Orientation of HHgBr in 60 kV/cm

Treat HHgBr as a rigid linear rotor with B = 1.464 GHz. A static field of 60 kV/cm acts on its dipole of 2.47 D (B3LYP/def2-TZVPPD). The coupling is 0.5034 GHz per D·kV/cm. In units of B, rounded, with constants dropped and nuclear spin ignored,

H = J² − 51 cos θ,

where θ is the angle between axis and field. The angular momentum J has projection M = 1 on the field. Bound the lowest energy E in this sector, and its ⟨cos θ⟩. All claims are about this model, not about experiment.

Bounds, including derived ones and the tabulated min U and max U, are rounded outwards (lower ones down, upper ones up). Slacks come from the printed numbers.

Put c = cos θ and write the state's θ dependence as (1 − c²)^(1/2)f(c). Then H takes f to −(1 − c²)f″ + 4cf′ + (2 − 51c)f. Dropping the derivatives gives E ≥ −49.00, from c = 1. The field-free state f = 1 has ⟨c⟩ = 0 and ⟨c²⟩ = 0.2, so E ≤ 2.00.

For f = exp(∫W dc) the local energy is

U = 2 − 51c + 4cW − (1 − c²)(W′ + W²),

and Barta's inequalities put E between its least and greatest values on [−1, 1]. The least is concave in W, so finding a good polynomial W is a convex problem.

W = 4.5 gives U = −18.25 − 33c + 20.25c², with minimum −31.694 at c = 0.81.

W = 5.464 − 1.047c gives U ≈ −26.8083 − 17.70238c + 23.52409c² − 11.44162c³ + 1.09621c⁴, with minima −31.3351 at c = 0.72 and −31.3320 at c = 1.

W = 5.82797 − 1.8451c + 0.4456c² gives U ≈ −30.120134 − 7.072945c + 16.141453c² − 17.188422c³ + 8.399722c⁴ − 1.644353c⁵ + 0.198559c⁶, with minima −31.29599 at c = 0.57 and −31.29611 at c = 0.88.

In the table, Ritz's upper bound uses a polynomial f of one degree more than W. Degree 25 gives E ≤ −31.29247320, which is 33.3 below the field-free state's energy. Slack is the distance from min U up to that bound, relative to 33.3. The moments are those of the dual optimum, an uncertified distribution on the lowest points of U.

degree of W | min U | slack | max U | Ritz | ⟨c⟩ | ⟨c²⟩ | time
0 | −31.70 | 1.2% | 35 | −18 | 0.803 | 0.645 | 30 ms
1 | −31.336 | 0.13% | 27 | −27.0 | 0.802 | 0.660 | 50 ms
2 | −31.2962 | 0.011% | 21 | −30.1 | 0.802 | 0.661 | 90 ms
3 | −31.29310 | 0.0019% | 16 | −31.06 | 0.802 | 0.661 | 100 ms
5 | −31.292494 | 6.2×10⁻⁵% | 9 | −31.2899 | 0.802 | 0.661 | 200 ms
7 | −31.2924744 | 3.6×10⁻⁶% | 2 | −31.2924672 | 0.802 | 0.661 | 300 ms

The state of degree 25 has ⟨c⟩ = 0.802 and ⟨c²⟩ = 0.661. Altogether −31.2924744 ≤ E ≤ −31.29247320, or about −45.81 GHz for HHgBr. Barta's lower bound is closer than Ritz's upper one in every row. The constant W = 51/4 would make U flat, and the bound exact, if the cos²θ coupling were W² ≈ 163 in place of 0.

E is concave in the coupling x = 51 of cos θ, with slope −⟨cos θ⟩. Lower bounds on either side (each from its own W), with the Ritz bound at x (rounded up), therefore enclose the slope. W of degree 0 gives E ≥ −8.9 at x = 21 and E ≥ −56.5 at 81, so (−8.9 + 31.2)/30 ≤ ⟨cos θ⟩ ≤ (−31.2 + 56.5)/30, or 0.74 ≤ ⟨cos θ⟩ ≤ 0.85. W of degree 1 gives E ≥ −23.43 at x = 41 and E ≥ −39.45 at 61, so (−23.43 + 31.29)/10 ≤ ⟨cos θ⟩ ≤ (−31.29 + 39.45)/10, or 0.786 ≤ ⟨cos θ⟩ ≤ 0.816. W of degree 7 gives E ≥ −31.2684128 at x = 50.97 and E ≥ −31.3165378 at 51.03, so (−31.2684128 + 31.2924732)/0.03 ≤ ⟨cos θ⟩ ≤ (−31.2924732 + 31.3165378)/0.03, or 0.80201 ≤ ⟨cos θ⟩ ≤ 0.80216. The mean dipole of HHgBr along the field is between 1.98096 and 1.98134 D.

Gaps and ratios use the printed bounds unless stated. Intermediate decimals and uncertified values are each rounded from full precision. The final lower bound is the table's at degree 7.